Low levels of a potential that changes its power, bounded by tangent power laws

In the continuum in three dimensions, H = −∇² + V(r) (ħ = 1, mass ½), with V(r) = 30(1 + r²)^(1/4). A level (n,ℓ) has n radial nodes and angular momentum ℓ. Bound (0,0), (0,1), (1,0), (0,3), (2,0), (1,2), (0,4), (1,3) and (3,0), with errors relative to each level's kinetic energy.

Bounds are rounded outwards (lower ones down, upper ones up). Errors and gaps come from the printed numbers.

Here V′ = 15r/(1 + r²)^(3/4) is positive, and V″ = −7.5(r² − 2)/(1 + r²)^(7/4). If V is a convex function of h(r), each tangent c + a h lies below V and bounds every level from below, by min–max. Concavity gives upper bounds. Any contact radius t is valid. The tables round the best t, and give the tangent's a and c, the level in the potential a h, and the bound that results. Errors are measured from the middle of the node count's intervals, in the last table.

For h = −1/r, rV″ + 2V′ = 22.5r(2 + r²)/(1 + r²)^(7/4) is positive, so V is convex in h. Then a = 15t³/(1 + t²)^(3/4) and c = 15(2 + 3t²)/(1 + t²)^(3/4). The Coulomb levels give E ≥ c − 0.25a²/N², with N = n + ℓ + 1. This is best where t³V′ = 15t⁴/(1 + t²)^(3/4) equals 2N².
level | N | t | a | c | level of a h | lower | error
(0,0) | 1 | 0.65 | 3.16258 | 37.629 | −2.500 | 35.12 | 64%
(0,1) | 2 | 0.97 | 8.325 | 43.993 | −4.332 | 39.66 | 35%
(1,0) | 2 | 0.97 | 8.325 | 43.993 | −4.332 | 39.66 | 86%
(0,3) | 4 | 1.51 | 21.189 | 54.406 | −7.015 | 47.39 | 17%
(2,0) | 3 | 1.25 | 14.465 | 49.529 | −5.812 | 43.71 | 92%
(1,2) | 4 | 1.51 | 21.189 | 54.406 | −7.015 | 47.39 | 47%
(0,4) | 5 | 1.76 | 28.394 | 58.816 | −8.062 | 50.75 | 13%
(1,3) | 5 | 1.76 | 28.394 | 58.816 | −8.062 | 50.75 | 38%
(3,0) | 4 | 1.51 | 21.189 | 54.406 | −7.015 | 47.39 | 94%

For h = r², rV″ − V′ = −22.5r³/(1 + r²)^(7/4) is negative, so V is concave in h. Then a = 7.5/(1 + t²)^(3/4) and c = 7.5(4 + 3t²)/(1 + t²)^(3/4). The oscillator gives E ≤ c + M√a, with M = 4n + 2ℓ + 3. This is best where t³V′ = 15t⁴/(1 + t²)^(3/4) equals 0.5M².
level | M | t | a | c | level of a h | upper | error
(0,0) | 3 | 0.81 | 5.1374 | 30.662 | 6.800 | 37.47 | 10%
(0,1) | 5 | 1.11 | 4.1070 | 31.609 | 10.133 | 41.75 | 8.6%
(1,0) | 7 | 1.38 | 3.3711 | 32.744 | 12.852 | 45.60 | 16%
(0,3) | 9 | 1.64 | 2.8173 | 34.001 | 15.106 | 49.11 | 6.5%
(2,0) | 11 | 1.88 | 2.4136 | 35.247 | 17.089 | 52.34 | 20%
(1,2) | 11 | 1.88 | 2.4136 | 35.247 | 17.089 | 52.34 | 15%
(0,4) | 11 | 1.88 | 2.4136 | 35.247 | 17.089 | 52.34 | 5.8%
(1,3) | 13 | 2.1 | 2.1143 | 36.429 | 18.903 | 55.34 | 14%
(3,0) | 15 | 2.4 | 1.7890 | 38.069 | 20.063 | 58.14 | 23%

For h = √r, rV″ + V′/2 = 22.5r/(1 + r²)^(7/4) is positive, so V is convex in h. Then a = 30t^(3/2)/(1 + t²)^(3/4) and c = 30/(1 + t²)^(3/4). By scaling, E ≥ c + ε a^(4/5), where ε is a node-count bound for −∇² + √r.
level | ε | t | a | c | level of a h | lower | error
(0,0) | 1.8333 | 0.75 | 13.943 | 21.466 | 15.091 | 36.55 | 19%
(0,1) | 2.3004 | 1.05 | 18.486 | 17.182 | 23.729 | 40.91 | 8.9%
(1,0) | 2.5506 | 1.24 | 20.603 | 14.921 | 28.694 | 43.61 | 18%
(0,3) | 2.9544 | 1.58 | 23.302 | 11.733 | 36.676 | 48.40 | 3.2%
(2,0) | 3.0511 | 1.67 | 23.840 | 11.047 | 38.575 | 49.62 | 15%
(1,2) | 3.1203 | 1.74 | 24.2192 | 10.552 | 39.951 | 50.50 | 8.0%
(0,4) | 3.2123 | 1.83 | 24.6611 | 9.9618 | 41.7279 | 51.68 | 2.2%
(1,3) | 3.3575 | 1.98 | 25.2999 | 9.081 | 44.515 | 53.59 | 5.6%
(3,0) | 3.4521 | 2.1 | 25.737 | 8.457 | 46.401 | 54.85 | 13%

A validated node count gives the true levels. They are shown with the gap between the best bounds above, the uncertified kinetic energy and mean radius, and the local power 1 + rV″/V′ there:
level | E between | envelope gap | ⟨T⟩ | ⟨r⟩ | power
(0,0) | 37.149 and 37.150 | 29% | 3.16 | 0.775 | 1.44
(0,1) | 41.335 and 41.336 | 18% | 4.80 | 1.08 | 1.19
(1,0) | 44.666 and 44.667 | 34% | 5.84 | 1.32 | 1.05
(0,3) | 48.634 and 48.635 | 9.7% | 7.32 | 1.62 | 0.91
(2,0) | 50.781 and 50.782 | 35% | 7.72 | 1.80 | 0.85
(1,2) | 51.130 and 51.131 | 23% | 7.92 | 1.83 | 0.84
(0,4) | 51.860 and 51.861 | 7.9% | 8.31 | 1.86 | 0.84
(1,3) | 54.082 and 54.083 | 20% | 8.82 | 2.07 | 0.78
(3,0) | 56.016 and 56.017 | 36% | 9.18 | 2.25 | 0.75

Of the eight steps between these levels in order of energy, the envelopes prove (0,0) < (0,1), (0,1) < (1,0), (1,0) < (0,3), (0,3) < (2,0) and (0,4) < (1,3). Convexity in −1/r itself (Baumgartner–Grosse–Martin) puts (1,0) above (0,1), (1,2) above (0,3) and (1,3) above (0,4), in fact by 3.3, 2.5 and 2.2. Concavity in r² puts (2,0) below (1,2) and (1,2) below (0,4), in fact by 0.35 and 0.73.